Frustrating spins 1 on a 7-site fragment of the triangular lattice

All 7 sites have spin s = 1. H = Σ J Sᵢ·Sⱼ over 9 bonds:
J = 1 on 1–2, 2–3, 3–4, 3–5, 5–6, 5–7
J = x on 2–4, 4–5, 6–7
As x rises from 0, bound the first point x* at which the ground state's total spin changes.

Bounds are rounded outwards (lower ones down, upper ones up), and the intercepts and slopes of the states' lines are rounded up. Percentages come from the printed bounds.

Write H = A + xB. For x ≤ 0, Lieb–Mattis applies to the sublattices {1,3,6,7} and {2,4,5}, of spins 4×1 = 4 and 3×1 = 3, so S = 1. Let E be the lowest energy with S = 1, and F that of the other 7 sectors. Certified diagonalization (<0.1 s) gives, at x = 0:
S | multiplets | energy ≥ | slope ⟨B⟩ ≤
0 | 36 | −7.599 | 2.669
1 | 91 | −8.235 | 2.717
2 | 105 | −7.704 | 2.182
3 | 84 | −6.620 | 1.834
4 | 49 | −4.777 | 2.126
The 3 sectors left out have energy ≥ −2.192.

Split B into solvable pieces, with S(…) summing spins:
  S₄·S(2,5) ≥ −1×(2 + 1) = −3
  S₆·S₇ ≥ −1×(1 + 1) = −2
So B ≥ −3 − 2 = −5. By Weyl, F ≥ −7.704 − 5x while E's state at x = 0 gives E ≤ −8.234 + 2.717x, so x* ≥ 0.53/7.717 ≥ 0.0686.

E and F are concave, so they lie above their chords and below their states' lines ⟨A⟩ + x⟨B⟩. The spin holds while one of E's lines is under F's chords, and has changed once one of F's lines is under E's chords. A coarse scan first finds the spin changed at x = 0.5, so start there.
x = 0.5: E ≥ −6.938 with line −8.139 + 2.404x, and F ≥ −6.948 (S = 0) with line −7.156 + 0.419x.
  −8.139 + 2.404x minus F's chord is −0.435 at 0 and 0.011 at 0.5, so x* ≥ 0.5×0.435/0.446 ≥ 0.4876.
  −7.156 + 0.419x minus E's chord is 1.079 at 0 and −0.0085 at 0.5, so x* ≤ 0.5×1.079/1.0875 ≤ 0.4961.
x = 0.49: E ≥ −6.962 with line −8.1452 + 2.4148x, and F ≥ −6.9516 (S = 0) with line −7.1621 + 0.4299x.
  [0, 0.49] is safe: at worst, at 0.49, −6.961 < −6.952.
  −8.1452 + 2.4148x minus F's chord is −0.010348 at 0.49 and 0.0102 at 0.5, so x* ≥ 0.49 + 0.01×0.010348/0.020548 ≥ 0.4950.
  −7.1621 + 0.4299x minus E's chord is 0.010551 at 0.49 and −0.00915 at 0.5, so x* ≤ 0.49 + 0.01×0.010551/0.019701 ≤ 0.4954.

So 0.4950 ≤ x* ≤ 0.4954. The width is 0.081% of the lower end, and Weyl's bound reached 14% of that end. To first order in x, S = 2 would cross at (−7.704 + 8.235)/(2.717 − 2.182) ≈ 0.993. Classical spins start to cant near 0.333. Further diagonalization finds a ground state with S = 0 at x = 0.497 and 0.5; S = 2 at x = 1; S = 1 at x = 1.5, 2, 3, 5 and 10.